Density-matrix conditions for an 11-site piece of the triangular lattice in the extended Hubbard model

The sites, with one orbital each, lie on a triangular grid:

   1
 2   3   4   5
       6   7   8   9
    10          11

The 16 nearest-neighbour bonds are 1–2–3–4–5, 6–7–8–9, 1–3, 3–6, 4–6, 4–7, 5–7, 5–8, 6–10, 8–11 and 9–11. The Hamiltonian is H = −t Σ hᵢⱼ + U Σ nᵢ↑nᵢ↓ + V Σ (nᵢ − 1)(nⱼ − 1), where hᵢⱼ = Σσ (c†ᵢσ cⱼσ + h.c.) hops along a bond. Here t = 1, U = 3 and V = 1 on the bonds, so energies are in units of t.

We bound E₀, the lowest energy of this finite lattice model with nine electrons and any spin, by minimizing ⟨H⟩ under conditions that every two-electron density matrix obeys. The dual solutions are verified in interval arithmetic.

Bounds are rounded outwards (lower ones down, upper ones up). Gaps, gains and their percentages come from the printed numbers.

The one-electron levels are −3.396, −2.309, −1.593, −0.779, 0.111, 0.747, 1 (twice), 1.292, 1.816 and 2.111, so nine free electrons leave an open shell, with one in the orbital at 0.111. The best determinant found gives E₀ ≤ −12.413 and a Lanczos vector of spin 1/2 over 152,460 determinants gives E₀ ≤ −13.016, a correlation energy of 0.603.

Averaged over spin rotations and the four permutations of the sites that preserve H, the one- and two-electron density matrices have 2023 distinct entries, which fix ⟨H⟩ and are tied by ⟨Σnᵢ⟩ = 9 and ⟨c†c(Σnᵢ − 9)⟩ = 0. Condition D asks for ⟨A†A⟩ ≥ 0 for every combination A of products cc, which gives blocks of 66 singlet and 55 triplet pairs. Alone, it lets all 36 electron pairs take the ground state of two electrons with the one-body terms divided by 8, after the products of charges are expanded. That energy is at least −1.5173 for a singlet and −1.5127 for a triplet, so E₀ ≥ 16 + 36×(−1.5173) = −38.6228. This puts 5.61 electrons in one orbital.

Q does the same for c†c†, and G for c†c less a constant, with 121 charge and 121 spin operators. T1 and T2 ask for ⟨A†A + AA†⟩ ≥ 0 with A made of ccc or of c†cc, in which three-electron terms cancel. Here their terms lie on at most two sites or on one of the 25 connected triples. Symmetry splits the blocks further.

conditions | largest block | seconds | E₀ ≥ | gap/correlation energy
DQ | 47 | 3.0 | −16.306 | 546%
DG | 83 | 5.2 | −13.295 | 46%
DQG | 83 | 5.7 | −13.267 | 42%
DQG + T1 | 114 | 8.0 | −13.212 | 33%
DQG + T2 terms within a bond | 87 | 7.1 | −13.264 | 41%
DQG + T2 terms on any two sites | 231 | 11 | −13.240 | 37%
DQG + T1 + T2 | 351 | 23 | −13.152 | 23%
DQG at Sᶻ = ½, without the spin average | 165 | 87 | −13.184 | 28%

The optima found violate the missing conditions by these lowest eigenvalues, for A with a unit vector of coefficients over distinct products of spin orbitals.

optimum | Q (singlet, triplet) | G (charge, spin) | T1 (spin ½, 3/2) | T2 (spin ½, 3/2)
D | −3.3, −3.3 | −14, −20 | −3.1, −1.9 | −13, −13
DQ | imposed | −1.6, −0.15 | −0.34, −0.33 | −1.4, −0.30
DG | −0.029, −0.0022 | imposed | −0.014, −0.0080 | −0.017, −0.012
DQG | imposed | imposed | −0.0081, −0.0076 | −0.012, −0.012
DQG + T1 | imposed | imposed | imposed | −0.0080, −0.011

A most violated T2 operator at the DQG optimum has 0%, 72% and 28% of its weight on one, two and three sites. Of the 0.115 that T1 and T2 gain together, T1 alone brings 48% and T2 within bonds 3%. Taking one block out of DQG lowers its unrounded bound by 2.903 for G's charge block, 0.248 for G's spin block, 0.113 for D's singlets, 0.027 for Q's singlets and 0.010 for D's triplets, and by under 0.001 for Q's triplets. Some of the uncertified optimal moments compare with the symmetry-averaged trial state's as follows.

moment | DQ | DQG | all five | trial state
⟨n₁⟩ | 0.722 | 0.777 | 0.775 | 0.781
⟨n₃⟩ | 0.865 | 0.812 | 0.808 | 0.795
⟨n₄⟩ | 0.889 | 0.840 | 0.841 | 0.842
⟨n₅⟩ | 0.895 | 0.832 | 0.831 | 0.829
⟨n₆⟩ | 0.961 | 0.979 | 0.980 | 0.982
⟨n₁↑n₁↓⟩ | 0.028 | 0.085 | 0.089 | 0.095
⟨n₃↑n₃↓⟩ | 0.074 | 0.112 | 0.126 | 0.131
⟨n₄↑n₄↓⟩ | 0.030 | 0.092 | 0.107 | 0.119
⟨n₅↑n₅↓⟩ | 0.028 | 0.101 | 0.107 | 0.117
⟨n₆↑n₆↓⟩ | 0.091 | 0.175 | 0.188 | 0.196
⟨h₁₂⟩ | 0.867 | 1.449 | 1.450 | 1.480
⟨h₁₃⟩ | 0.935 | 0.967 | 0.971 | 0.976
⟨h₃₄⟩ | 0.382 | 0.816 | 0.836 | 0.841
⟨h₃₆⟩ | 0.380 | 0.746 | 0.750 | 0.756
⟨h₄₅⟩ | 0.425 | 0.624 | 0.628 | 0.565
⟨S₁·S₂⟩ | −0.151 | −0.298 | −0.296 | −0.302
⟨S₁·S₃⟩ | −0.179 | −0.116 | −0.109 | −0.104
⟨S₃·S₄⟩ | −0.055 | −0.098 | −0.090 | −0.072
⟨S₃·S₆⟩ | −0.052 | −0.085 | −0.076 | −0.069
natural occupation 4 | 1.284 | 1.887 | 1.877 | 1.898
natural occupation 5 | 0.712 | 0.935 | 0.945 | 0.987
natural occupation 6 | 0.616 | 0.098 | 0.109 | 0.078

As the electron number N varies, the first three rungs give these lower bounds.

N | best determinant | trial spin | E₀ ≤ | DQ | DG | DQG | last gap/correlation energy
5 | −8.909 | 1/2 | −9.159 | −9.778 | −9.268 | −9.242 | 33%
6 | −11.069 | 0 | −11.455 | −12.328 | −11.529 | −11.519 | 17%
7 | −12.417 | 1/2 | −12.832 | −14.290 | −12.956 | −12.945 | 27%
8 | −12.925 | 0 | −13.500 | −15.606 | −13.644 | −13.629 | 22%
9 | −12.413 | 1/2 | −13.016 | −16.306 | −13.295 | −13.267 | 42%
10 | −11.114 | 0 | −11.925 | −16.391 | −12.240 | −12.191 | 33%
11 | −9.107 | 1/2 | −9.893 | −16.031 | −10.441 | −10.310 | 53%